Traces of powers of H for seven Pauli strings on three qubits

Each site has a spin ½ with Pauli matrices X, Y, Z, and a string is a product of these. From symmetries and four moments of the spectrum, bound the lowest eigenvalue E₀ of
  (a) H = −Y₁ + 3Y₃ − 3X₁X₂ − 4Z₁Z₃ + 3Y₂X₃ − 2Z₁X₂X₃ − 4Z₁X₂Z₃
  (b) H = 2Y₁ + Y₃ + X₁X₂ + Z₁Z₃ − Y₂X₃ − Z₁X₂X₃ + 2Z₁X₂Z₃
  (c) H = Y₁ − Y₃ + X₁X₂ − Z₁Z₃ + Y₂X₃ − Z₁X₂X₃ − Z₁X₂Z₃

Bounds are rounded outwards (lower ones down, upper ones up). Percentages come from the rounded numbers as printed.

(a) Let τ be the trace divided by 8, which picks out the constant term. Then τ(H) = 0 and τ(H²) = 1 + 9 + 9 + 16 + 9 + 4 + 16 = 64. The commuting pairs give
  2(−Y₁)(3Y₃) = −6Y₁Y₃
  2(−Y₁)(3Y₂X₃) = −6Y₁Y₂X₃
  2(3Y₃)(−3X₁X₂) = −18X₁X₂Y₃
  2(−4Z₁Z₃)(−4Z₁X₂Z₃) = 32X₂
  2(3Y₂X₃)(−4Z₁X₂Z₃) = 24Z₁Z₂Y₃
so H² = 64 − 6Y₁Y₃ − 6Y₁Y₂X₃ − 18X₁X₂Y₃ + 32X₂ + 24Z₁Z₂Y₃. Pairing equal strings, τ(H³) = 0 and τ(H⁴) = 64² + 6² + 6² + 18² + 32² + 24² = 6092.

By Samuelson's inequality, a value taken by a fraction w of a list is within √(variance·(1/w − 1)) of its mean. With w = 1/8, E₀ ≥ −√(64·7) = −8√7 ≥ −21.1661.

The same inequality holds for the spectrum of (H − 2)². For (H − a)², the mean is τ(H²) + a² and the variance is τ(H⁴) − τ(H²)² − 4aτ(H³) + 4a²τ(H²). Here the mean is 64 + 4 = 68 and the variance is 6092 − 4096 + 1024 = 3020. So (E₀ − 2)² ≤ 68 + √(3020·7) = 68 + 2√5285, and E₀ ≥ −12.6081.

The best mixed state proportional to (H − b)² has as its energy the lower root of τ(H²)x² − τ(H³)x − τ(H²)². From 64x² − 4096 = 0, E₀ ≤ −8. To do better, take the state (unnormalized, with Z = 1 on ↑):
  (2 + 6i)|↑↑↑⟩ + (1 + 7i)|↑↓↑⟩ + 4|↑↓↓⟩ + (−1 + 4i)|↓↑↑⟩ + 7|↓↑↓⟩ − |↓↓↑⟩ + 6|↓↓↓⟩ on sites 1, 2 and 3, with ⟨Y₁⟩ = ⟨Z₁X₂X₃⟩ = 42/209, ⟨Y₃⟩ = −112/209, ⟨X₁X₂⟩ = 106/209, ⟨Z₁Z₃⟩ = 141/209, ⟨Y₂X₃⟩ = −96/209, ⟨Z₁X₂Z₃⟩ = 170/209
This gives ⟨H⟩ = −42/209 + 3·(−112/209) − 3·(106/209) − 4·(141/209) + 3·(−96/209) − 2·(42/209) − 4·(170/209) = −2312/209 ≤ −11.0622.

Hence −12.6081 ≤ E₀ ≤ −11.0622, a gap of 14% of the trial energy's depth below the spectrum's mean (at 0). Numerically (uncertified) E₀ ≈ −11.0926, so the lower bound has 98% of the slack.

(b) Here τ(H²) = 4 + 1 + 1 + 1 + 1 + 1 + 4 = 13. The commuting pairs give
  2(2Y₁)(Y₃) = 4Y₁Y₃
  2(2Y₁)(−Y₂X₃) = −4Y₁Y₂X₃
  2(Y₃)(X₁X₂) = 2X₁X₂Y₃
  2(Z₁Z₃)(2Z₁X₂Z₃) = 4X₂
  2(−Y₂X₃)(2Z₁X₂Z₃) = 4Z₁Z₂Y₃
so H² = 13 + 4Y₁Y₃ − 4Y₁Y₂X₃ + 2X₁X₂Y₃ + 4X₂ + 4Z₁Z₂Y₃. Pairing equal strings, τ(H³) = 0 and τ(H⁴) = 13² + 4² + 4² + 2² + 4² + 4² = 237.

With w = 1/8, E₀ ≥ −√(13·7) = −√91 ≥ −9.5394.

The same inequality holds for the spectrum of (H − 1)². Here the mean is 13 + 1 = 14 and the variance is 237 − 169 + 52 = 120. So (E₀ − 1)² ≤ 14 + √(120·7) = 14 + 2√210, and E₀ ≥ −5.5562.

From 13x² − 169 = 0, E₀ ≤ −√13 ≤ −3.6055. To do better, take the state:
  (1 + i)|↑↑↑⟩ + (7 + 2i)|↑↑↓⟩ + (−1 + 5i)|↑↓↑⟩ + (5 + 3i)|↑↓↓⟩ + (6 − 2i)|↓↑↑⟩ + (−2 − 5i)|↓↑↓⟩ + 7|↓↓↑⟩ on sites 1, 2 and 3, with ⟨Y₁⟩ = −148/233, ⟨Y₃⟩ = −134/233, ⟨X₁X₂⟩ = −68/233, ⟨Z₁Z₃⟩ = −119/233, ⟨Y₂X₃⟩ = 140/233, ⟨Z₁X₂X₃⟩ = 50/233, ⟨Z₁X₂Z₃⟩ = −158/233
This gives ⟨H⟩ = 2·(−148/233) − 134/233 − 68/233 − 119/233 − 140/233 − 50/233 + 2·(−158/233) = −1123/233 ≤ −4.8197.

Hence −5.5562 ≤ E₀ ≤ −4.8197, a gap of 15% of the trial energy's depth below the spectrum's mean (at 0). Numerically E₀ ≈ −4.8325, so the lower bound has 98% of the slack.

(c) Here τ(H²) = 1 + 1 + 1 + 1 + 1 + 1 + 1 = 7. The commuting pairs give
  2(Y₁)(−Y₃) = −2Y₁Y₃
  2(Y₁)(Y₂X₃) = 2Y₁Y₂X₃
  2(−Y₃)(X₁X₂) = −2X₁X₂Y₃
  2(−Z₁Z₃)(−Z₁X₂Z₃) = 2X₂
  2(Y₂X₃)(−Z₁X₂Z₃) = 2Z₁Z₂Y₃
so H² = 7 − 2Y₁Y₃ + 2Y₁Y₂X₃ − 2X₁X₂Y₃ + 2X₂ + 2Z₁Z₂Y₃. Pairing equal strings, τ(H³) = 0 and τ(H⁴) = 7² + 2² + 2² + 2² + 2² + 2² = 69.

With w = 1/8, E₀ ≥ −√(7·7) = −7.

The same inequality holds for the spectrum of (H − 1/2)². Here the mean is 7 + 1/4 = 29/4 and the variance is 69 − 49 + 7 = 27. So (E₀ − 1/2)² ≤ 29/4 + √(27·7) = 29/4 + 3√21, and E₀ ≥ −4.0824.

From 7x² − 49 = 0, E₀ ≤ −√7 ≤ −2.6457. To do better, take the state:
  4|↑↑↑⟩ + (1 + 3i)|↑↑↓⟩ + (4 − i)|↑↓↑⟩ + |↑↓↓⟩ + (3 − 3i)|↓↑↓⟩ + (−3 − i)|↓↓↑⟩ + (1 − 4i)|↓↓↓⟩ on sites 1, 2 and 3, with ⟨Y₁⟩ = −46/89, ⟨Y₃⟩ = 52/89, ⟨X₁X₂⟩ = −40/89, ⟨Z₁Z₃⟩ = 47/89, ⟨Y₂X₃⟩ = −50/89, ⟨Z₁X₂X₃⟩ = 22/89, ⟨Z₁X₂Z₃⟩ = 60/89
This gives ⟨H⟩ = −46/89 − 52/89 − 40/89 − 47/89 − 50/89 − 22/89 − 60/89 = −317/89 ≤ −3.5617.

Hence −4.0824 ≤ E₀ ≤ −3.5617, a gap of 15% of the trial energy's depth below the spectrum's mean (at 0). Numerically E₀ ≈ −3.5803, so the lower bound has 96% of the slack.